Choosing N-representability conditions beyond P, Q and G: 7 electrons in 6 orbitals of the radical C[CH]N with its H4–C1–C2–N dihedral at 180°

The radical C₂H₆N (SMILES C[CH]N, with its heavy atoms numbered from the left), turned about its C1–C2 bond so that the dihedral H4–C1–C2–N is 180° (from 46°). Bond lengths in Å: C1–C2 1.48; C1–H6 1.10. We keep 7 electrons in 6 localized ROHF/cc-pVDZ orbitals of the doublet, and freeze the other 18. Filled in the mean field: 1 = σ(C1–C2), 2 = σ(C1–H6), 3 = sp(N). Half filled: 4 = p(C2). Empty: 5 = σ*(C1–H6), 6 = σ*(C1–C2).

H = Σ h_pq E_pq + ½ Σ (pq|rs)(E_pq E_rs − δ_qr E_ps), where E_pq = a_p†a_q + b_p†b_q, and a and b annihilate up and down electrons. Our bounds are for this finite model, defined by these rounded integrals, with h_pq = h_qp, (pq|rs) = (qp|rs) = (rs|pq) and all others zero. Repulsion integrals under 10 were replaced by their mean field. All energies are in millihartree.
h11 = −3245, h22 = −2773, h33 = −2420, h44 = −2319, h55 = −1933, h66 = −2247, h12 = −142, h14 = −12, h15 = −53, h16 = 25, h23 = 14, h24 = −38, h25 = −229, h26 = −96, h34 = 128, h45 = −2, h46 = 23, h56 = −37
(11|11) = 716, (11|22) = 404, (11|33) = 283, (11|44) = 448, (11|55) = 417, (11|66) = 643, (22|22) = 681, (22|33) = 197, (22|44) = 261, (22|55) = 624, (22|66) = 411, (33|33) = 643, (33|44) = 352, (33|55) = 196, (33|66) = 286, (44|44) = 507, (44|55) = 262, (44|66) = 443, (55|55) = 625, (55|66) = 427, (66|66) = 631
(12|12) = 17, (14|14) = 35, (15|15) = 18, (16|16) = 148, (25|25) = 151, (26|26) = 19, (34|34) = 61, (46|46) = 26, (56|56) = 22
(11|12) = 14, (11|14) = −11, (11|16) = −12, (11|24) = 15, (11|25) = 94, (11|26) = 28, (11|34) = −60, (11|46) = −16, (22|12) = 22, (22|15) = 27, (22|16) = 87, (22|24) = −35, (22|34) = −23, (22|45) = 22, (22|46) = −17, (22|56) = 12, (33|16) = −45, (33|24) = 11, (33|25) = 13, (33|26) = 11, (33|34) = 98, (33|45) = −15, (33|46) = 15, (44|14) = 23, (44|16) = −94, (44|24) = 21, (44|25) = 29, (44|26) = 18, (44|34) = −59, (44|45) = −25, (55|12) = 15, (55|15) = 19, (55|16) = 95, (55|24) = −30, (55|34) = −24, (55|45) = 23, (55|46) = −17, (66|14) = −12, (66|24) = 12, (66|25) = 100, (66|26) = 20, (66|34) = −59, (66|45) = −10
(12|15) = 14, (12|26) = 14, (12|56) = 15, (14|16) = −12, (14|46) = −23, (15|26) = 13, (15|56) = 18, (16|24) = −12, (16|25) = 40, (16|34) = 20, (16|45) = 13, (16|46) = −13, (24|25) = 12, (25|45) = −14, (26|56) = 17

How cheaply can we bound the energy E of the lowest doublet to within 0.15? The variational 2-RDM (two-electron reduced density matrix) lower bound, or bootstrap, is a semidefinite program. Its unknowns are the one- and two-body moments (expectation values), and it minimizes ⟨H⟩ under conditions that the true state meets. The moments that it finds, the minimizer, need not be those of any state. They can be taken real, and averaged over spin rotations. For an open shell, averaging over rotations makes the program smaller but the bound weaker. We start with the sum rules ⟨N⟩ = 7, ⟨E_pq N⟩ = 7⟨E_pq⟩ and ⟨S²⟩ = ¾, and with ⟨O†O⟩ ≥ 0 for every O that removes two electrons (the P condition), adds two (Q) or moves one (G). At each step we try further conditions, going on to larger ones, up to a limit, if none gains much. We shortlist them by their results, and from that list keep the cheapest that meets the target, or else the cheapest that gains at least half as much as the best.

For orbital 1, say, α1 = a1†a1, β1 = b1†b1, α1′ = 1 − α1, n1 = E11, m1 = 2 − n1, q1 = n1 − 1, S1 is its spin, and z1, s1 and d1 project on zero, single and double occupation. A configuration lists the number of electrons in each orbital. The upper bound comes from a trial state, here the lowest doublet eigenvector, at −11656.570. Its main configurations, with their weights rounded down, are 222100 98.2%, 202120 0.78%, 022102 0.56%, 122101 0.12%, 112111 0.10%, 121201 0.03%. Numbers are computed in floating point unless they are called proved. Proved bounds are rounded outwards. Unproved energies and gains can be off by 1 in their last digit, as we round them so that they add up. Working uses the printed numbers, an expectation value given without working uses the unrounded moments, and a 0 may be a small number rounded.

Step 1. P, Q and G give −11659.922, which leaves a gap of 3.352. We show a few of the moments, rounded, in units of 10⁻⁴. We mostly pick ones that differ a lot from the trial state's, or that a test below depends on.
moment | meaning | trial state | minimizer
m1q4 | holes in σ(C1–C2) times excess electrons in p(C2) | 4 | −3
n5n6 | electrons in σ*(C1–H6) times electrons in σ*(C1–C2) | 14 | 66
S1·S5 | spin correlation of σ(C1–C2) and σ*(C1–H6) | 2 | 7
S2·S4 | spin correlation of σ(C1–H6) and p(C2) | 0 | 15
E61 | an electron from σ(C1–C2) to σ*(C1–C2) | 12 | 19
E41² | a pair from σ(C1–C2) to p(C2) | −1 | −10
E41E64 | electrons from σ(C1–C2) to p(C2) and from p(C2) to σ*(C1–C2) | 460 | 843
Against the trial state, the minimizer changes the terms of H that move no electrons by +3.72. Among the others, it saves most on moving an electron from σ(C1–C2) to σ*(C1–C2) (−1.91), then a pair from σ(C1–C2) to σ*(C1–C2) (−1.18), then two electrons from σ(C1–C2) and σ(C1–H6) to σ*(C1–H6) and σ*(C1–C2) (−1.11).

To find the numbered tests, we scan thousands of simple inequalities at the minimizer, and pick a few that it breaks, favouring short ones with a large estimated gain. For contrast, we sometimes add one that it meets.

(1) An orbital that is empty or doubly occupied acts as a spin ½ (Anderson's pseudospin), which adding a pair flips. W = ¼[(n1 − 1)(n4 − 1) − (E14² + E41²)] is a product of the pseudospins of σ(C1–C2) and p(C2). It is ¼ or −¾ if neither is singly occupied, and otherwise 0. So W ≤ ¼(1 − s4).
⟨¼(1 − s4) − W⟩ = ⟨¼ − ¼ q4 − ¼ s4 + ¼ m1q4 + ½ E41²⟩ = 2500 − ¼(6) − ¼(9987) + ¼(−3) + ½(−10) = −4, which is impossible. The trial state gives 2.3. Mixing in 4/6.3 ≈ 63% of the trial state would repair it, so alone it can close at most that much of the gap.

Erdahl's T2 condition is ⟨O†O + OO†⟩ ≥ 0 for any sum O of products of a creator followed by two annihilators. The three-body terms cancel.
(2) This tests the amplitude for moving an electron from σ(C1–C2) to σ*(C1–C2) with the T2 operators u = a4†a1a6, v = b4†a1b1 and w = b4†a6b6, writing (u,v) for ⟨u†v + vu†⟩.
(u,u) = ⟨α1α4′α6 + α1′α4α6′⟩ = ⟨α6 + α1′α4 − α1′α6 − α4α6⟩ = 86 + 42 − 85 − 40 = 3
(v,v) = ⟨α1β1β4′ + α1′β1′β4⟩ = ⟨1 − α1′ − β1′ − β4 + α1′β1′ + α1′β4 + β1′β4⟩ = 10000 − 86 − 86 − 5003 + 80 + 42 + 42 = 4989
(w,w) = ⟨β4′α6β6 + β4α6′β6′⟩ = ⟨β4 − β4α6 − β4β6 + α6β6⟩ = 5003 − 43 − 40 + 82 = 5002
(u,v) = ⟨a6†b4†b1a4⟩ = 285
(u,w) = ⟨−a4†b6†b4a1⟩ = −285
(v,w) = ⟨a6†b6†b1a1⟩ = −789
For O = 20u − v + w, (O,O) = 400(3) + 4989 + 5002 − 40(285) + 40(−285) − 2(−789) = −10031, which is impossible. The trial state gives 3472.

(3) The spin of σ(C1–C2) can couple to σ*(C1–H6) only while that holds one electron, and S1·S5 is −¾ in a singlet and ¼ in a triplet. So S1·S5 ≤ ¼ s5.
⟨¼ s5 − S1·S5⟩ = ¼(8) − 7 = −5, which is impossible. The trial state gives 0.7.

T1 is like T2, but for products of three annihilators. T2′ extends T2 by letting each of its two squares add its own single annihilators, on any of the same orbitals, to O. Braces limit O to some orbitals. Three sets in braces give the orbitals for each of O's three factors. Doublet or quartet limits O to that spin. We can ask that a few orbitals have a positive reduced density matrix, with only the electron numbers and spins that the other orbitals can complete. Its higher moments are new unknowns, shared with any other condition on those orbitals. The stability condition is ⟨[O†, [H, O]]⟩ ≥ 0 for every combination O of the E_pq, which keeps N and S and so can't lower the energy.
A condition's cost is its number of Lagrange multipliers: one for an equation or inequality, and r(r + 1)/2 for each spin block with r rows, which makes 2034 for P, Q and G. Its least eigenvalue is that of its matrix at the current minimizer, in the moments' units, with a row for each distinct product of operators. Its gain is the rise in the bound when we add it and solve again. A density matrix has a row for each allowed state. Higher moments are chosen to make the least eigenvalue as large as possible, even where kept conditions share them.
To search for good orbitals for a type of condition, we estimate the gains of many choices, solve with up to three of the most promising, and list the best. Other candidates may just take the orbitals of a numbered test. In all we solve with 15 conditions, and list 10.
condition | cost | least eigenvalue | gain
(3) alone | 1 | – | 0.067
(1) alone | 1 | – | 0.015
(2) with any coefficients | 6 | −24 | 0.560
T2 on {4}†{1,6}{1,6} | 11 | −37 | 0.666
density matrix of {1,5} | 15 | −2.4 | 0.068
doublet T1 on {1,5,6}{1,5,6}{2,4,5} | 300 | −39 | 1.056
quartet T2 on {1,2,4,6} | 300 | −20 | 0.978
T1 on {1,5,6}{1,5,6}{2,4,5,6} | 379 | −40 | 1.909
T2′ on {1,4,6}†{1,6}{4,6} | 423 | −53 | 1.446
stability condition | 666 | – | 0.000
Nothing comes from the stability condition, since P, Q and G are the same in any orbitals, so that no rotation of the minimizer can lower its energy. We keep doublet T1 on {1,5,6}{1,5,6}{2,4,5}, and the gap falls to 2.296.

Step 2.
moment | meaning | trial state | minimizer
d6 | σ*(C1–C2) doubly occupied | 59 | 75
z2 | σ(C1–H6) empty | 81 | 86
S2·S4 | spin correlation of σ(C1–H6) and p(C2) | 0 | 26
S4·S5 | spin correlation of p(C2) and σ*(C1–H6) | 0 | 22
E61 | an electron from σ(C1–C2) to σ*(C1–C2) | 12 | 19

(4) W = S2·S5 − 3 S2·S4 vanishes unless σ(C1–H6) has an unpaired electron. If only orbital 5 has one too, W ≥ −¾, and if only 4 has, W ≥ −¾. If both have, W is −½ in the quartet and ½ ± ½√13 in the doublets. So, rounding down, W ≥ −(11/8) s2.
⟨(11/8) s2 + S2·S5 − 3 S2·S4⟩ = (11/8)(16) + (−5) − 3(26) = −61, which is impossible. The trial state gives 15.2.

(5) X = β4 + α5 − α2′ takes integer values, so X(X − 1) ≥ 0.
⟨½X(X − 1)⟩ = ⟨α2′ − α2′β4 − α2′α5 + β4α5⟩ = 94 − 55 − 91 + 38 = −14, which is impossible. The trial state gives 1.9.

(6) The spin of σ*(C1–C2) can't pair fully with σ(C1–C2) and p(C2) at once. They have spin j ≤ 1, and its product with a spin ½ is at least −(j + 1)/2. So S6·(S1 + S4) ≥ −s6.
⟨s6 + S1·S6 + S4·S6⟩ = 13 + (−7) + (−24) = −18, which is impossible. The trial state gives 17.3. So alone it can close at most 18/35.3 ≈ 51% of the gap.

We solve with 14 conditions, and list 9.
condition | cost | least eigenvalue | gain
(6) alone | 1 | – | 0.067
(5) alone | 1 | – | 0.439
doublet T1 on {5}{1,2,4}{1,2,4,5} | 78 | −35 | 0.891
T1 on {5}{1,2,4}{1,2,4,5} | 84 | −35 | 0.891
T2 on {1,2,4,5}†{2}{2,5} | 88 | −34 | 0.647
density matrix of {1,4,6} | 104 | −1.5 | 0.709
density matrix of {2,4,5} | 104 | −3.6 | 0.854
T1 on {1,5,6}{1,5,6}{2,4,5,6} | 379 | −14 | 0.853
stability condition | 666 | – | 0.000
We keep doublet T1 on {5}{1,2,4}{1,2,4,5}, and the gap falls to 1.405.

Step 3. The unit is now 10⁻⁵.
moment | meaning | trial state | minimizer
m1n5 | holes in σ(C1–C2) times electrons in σ*(C1–H6) | 166 | 567
m1n6 | holes in σ(C1–C2) times electrons in σ*(C1–C2) | 2590 | 2821
n5n6 | electrons in σ*(C1–H6) times electrons in σ*(C1–C2) | 140 | 547
S4·S6 | spin correlation of p(C2) and σ*(C1–C2) | −65 | −123
E61 | an electron from σ(C1–C2) to σ*(C1–C2) | 117 | 121

(7) X = α4 + α6 − α1′ takes integer values, so X(X − 1) ≥ 0.
⟨½X(X − 1)⟩ = ⟨α1′ − α1′α4 − α1′α6 + α4α6⟩ = 763 − 414 − 729 + 345 = −35, which is impossible. The trial state gives 18.6.

(8) Let T = S1 + S4 + S6, the spin of σ(C1–C2), p(C2) and σ*(C1–C2), and X = s4 − s1 − s6. If just 4 is singly occupied, X = 1 and a spin is left over, so T² ≥ ¾. Otherwise X ≤ 0. So T² ≥ ¾X.
⟨T² − ¾X⟩ = ⟨(3/2) s1 + (3/2) s6 + 2 S1·S4 + 2 S1·S6 + 2 S4·S6⟩ = (3/2)(293) + (3/2)(204) + 2(−114) + 2(−71) + 2(−123) = 129.5, so it holds. The trial state gives 531.

We solve with 26 conditions, and list 11.
condition | cost | least eigenvalue | gain
(7) for every choice of orbitals | 20 | – | 0.045
(8) for every choice of orbitals | 60 | – | 0.000
density matrix of {1,4,6} | 104 | −6.5 | 0.181
T1 on {1}{1,2,6}{4,5,6} | 120 | −53 | 0.145
doublet T1 on {1,2}{1,6}{2,4,6} | 120 | −62 | 0.132
quartet T2 on {1,4,5,6} | 300 | −98 | 0.200
T2 on {1,4,6}†{1,6}{1,4,6} | 345 | −81 | 0.141
stability condition | 666 | – | 0.000
density matrix of {1,2,4,6} | 846 | −4.6 | 0.599
T1 on {1,2,4,5,6} | 875 | −130 | 0.805
T2′ on {1,2,4,6}†{1,4,6}{1,4,6} | 1068 | −131 | 0.194
We keep the density matrix of {1,2,4,6}, and the gap falls to 0.806.

Step 4.
moment | meaning | trial state | minimizer
z2 | σ(C1–H6) empty | 811 | 841
m1n5 | holes in σ(C1–C2) times electrons in σ*(C1–H6) | 166 | 422
n5n6 | electrons in σ*(C1–H6) times electrons in σ*(C1–C2) | 140 | 406
E21E65 | electrons from σ(C1–C2) to σ(C1–H6) and from σ*(C1–H6) to σ*(C1–C2) | −923 | −1103
E51E62 | electrons from σ(C1–C2) to σ*(C1–H6) and from σ(C1–H6) to σ*(C1–C2) | −252 | −1266
Against the trial state, the minimizer changes the terms of H that move no electrons by +1.28. Among the others, it saves most on moving two electrons from σ(C1–C2) and σ(C1–H6) to σ*(C1–H6) and σ*(C1–C2) (−0.47), then two electrons from σ(C1–C2) and p(C2) to σ*(C1–H6) and σ*(C1–C2) (−0.28), then two electrons from σ(C1–C2) and sp(N) to p(C2) and σ*(C1–C2) (−0.19).

(9) This tests the amplitude for moving two electrons from σ(C1–C2) and σ*(C1–H6) to σ(C1–H6) and σ*(C1–C2) with the T2′ operators u = b2†b1a2, v = b5†a2b6, w = a5†a2a6 and x = α2′a1.
(u,u) = ⟨β1α2β2′ + β1′α2′β2⟩ = ⟨β2′ + β1′α2′ − β1′β2′ − α2′β2′⟩ = 899 + 111 − 82 − 841 = 87
(v,v) = ⟨α2β5′β6 + α2′β5β6′⟩ = ⟨β6 + α2′β5 − α2′β6 − β5β6⟩ = 774 + 849 − 110 − 74 = 1439
(w,w) = ⟨α2α5′α6 + α2′α5α6′⟩ = ⟨α6 + α2′α5 − α2′α6 − α5α6⟩ = 774 + 879 − 99 − 74 = 1480
(x,x) = ⟨α1α2′ + α1′α2′⟩ = ⟨α2′⟩ = 899
(u,v) = ⟨−b2†b6†b5b1⟩ = 327
(u,w) = ⟨−a6†b2†b1a5⟩ = 225
(u,x) = ⟨a1†b2†b1a2⟩ = 29
(v,w) = ⟨a5†b6†b5a6⟩ = 55
(v,x) = ⟨−a2†b6†b5a1⟩ = 225
(w,x) = ⟨−a2†a6†a5a1⟩ = 327
For O = 13u − 3v − 2w + x, (O,O) = 169(87) + 9(1439) + 4(1480) + 899 − 78(327) − 52(225) + 26(29) + 12(55) − 6(225) − 4(327) = −3977, which is impossible. The trial state gives 6522. So alone it can close at most 3977/10499 ≈ 38% of the gap.

We solve with 12 conditions, and list 6.
condition | cost | least eigenvalue | gain
(9) alone | 1 | – | 0.044
(9) with any coefficients | 10 | −22 | 0.045
T1 on {1,6}{2,5}{1,2,6} | 115 | −42 | 0.167
doublet T1 on {1,6}{2,5}{1,2,4,6} | 253 | −50 | 0.221
quartet T2 on {1,2,5,6} | 300 | −40 | 0.131
T2 on {1,2,5}†{1,2,6}{1,5,6} | 1074 | −59 | 0.185
We keep T1 on {1,6}{2,5}{1,2,6}, and the gap falls to 0.639.

Step 5. The unit is now 10⁻⁴.
moment | meaning | trial state | minimizer
m1n5 | holes in σ(C1–C2) times electrons in σ*(C1–H6) | 17 | 36
m2n6 | holes in σ(C1–H6) times electrons in σ*(C1–C2) | 17 | 36
n5n6 | electrons in σ*(C1–H6) times electrons in σ*(C1–C2) | 14 | 35
E51E62 | electrons from σ(C1–C2) to σ*(C1–H6) and from σ(C1–H6) to σ*(C1–C2) | −25 | −66
E61E54 | electrons from σ(C1–C2) to σ*(C1–C2) and from p(C2) to σ*(C1–H6) | −141 | −245

We solve with 17 conditions, and list 8.
condition | cost | least eigenvalue | gain
density matrix of {2,4,5} | 104 | −0.37 | 0.049
doublet T1 on {1,6}{2,5}{1,2,4,6} | 253 | −1.6 | 0.054
T1 on {1,2}{1,6}{2,4,5,6} | 281 | −2.2 | 0.040
quartet T2 on {1,2,5,6} | 300 | −1.8 | 0.022
T2 on {1,2,5,6}†{2,4,5}{2,4,5} | 744 | −3.6 | 0.034
quartet T2 on {1,2,4,5,6} | 1275 | −4.0 | 0.153
T2′ on {1,2,5,6}†{1,2}{1,2,4,5} | 1921 | −5.3 | 0.112
all of T1 | 2695 | −6.5 | 0.318
The last addition has cut the gain of quartet T2 on {1,2,5,6} from 0.131 to 0.022. We keep all of T1, and the gap falls to 0.321.

Step 6.
moment | meaning | trial state | minimizer
m1m2 | holes in σ(C1–C2) times holes in σ(C1–H6) | 15 | 25
m1n5 | holes in σ(C1–C2) times electrons in σ*(C1–H6) | 17 | 27
n5n6 | electrons in σ*(C1–H6) times electrons in σ*(C1–C2) | 14 | 24
E51E62 | electrons from σ(C1–C2) to σ*(C1–H6) and from σ(C1–H6) to σ*(C1–C2) | −25 | −53
E61E54 | electrons from σ(C1–C2) to σ*(C1–C2) and from p(C2) to σ*(C1–H6) | −141 | −190

We solve with 9 conditions, and list 6.
condition | cost | least eigenvalue | gain
quartet T2 on {1,2,4,5,6} | 1275 | −0.90 | 0.016
T2′ on {1,2,5,6} | 2928 | −0.81 | 0.003
T2′ on {2,4,5,6}†{1,2,4,5}{1,2,4,5,6} | 6491 | −3.3 | 0.097
T2′ on {1,2,4,5,6} | 10455 | −4.4 | 0.238
T2 on {1,2,3,4,5,6}†{1,2,4,5,6}{1,2,4,5,6} | 13155 | −2.5 | 0.101
T2′ on {1,2,4,5,6}†{1,2,5,6}{2,3,4,5,6} | 16513 | −4.5 | 0.218
We keep T2′ on {1,2,4,5,6}, and the gap falls to 0.083.

These six additions cost 14489, and meet the target. Leaving out each addition in turn would lose 0.000, 0.000, 0.006, 0.000, 0.011 and 0.238. So all of T1, the costliest that the target can spare, could now be dropped, which would save 2695 and leave a gap of 0.094. For comparison, P, Q and G would leave 0.492 with all of T1 at a cost of 2695, or 0.035 with all of T2′ at a cost of 30201.

For the member of the multiplet with Sz = S, which S₊ annihilates, instead of the average over rotations, P, Q and G alone would cost 5772 and leave an energy gap of 1.284.

For the conditions that we kept, the Lagrange multipliers write H as a constant plus terms with nonnegative expectation values (a sum-of-squares certificate, too long to print). Rounding them and the trial state, checking in exact arithmetic and rounding the result outwards proves −11656.654 ≤ E ≤ −11656.569.
Evaluating the certificate in the trial state shows where the remaining gap is, rounded so as to add up: 0.001 in P, 0.007 in Q, 0.034 in G, 0.003 in the density matrix of {1,2,4,6}, 0.005 in all of T1 and 0.033 in T2′ on {1,2,4,5,6}. The other conditions have under 0.001 each.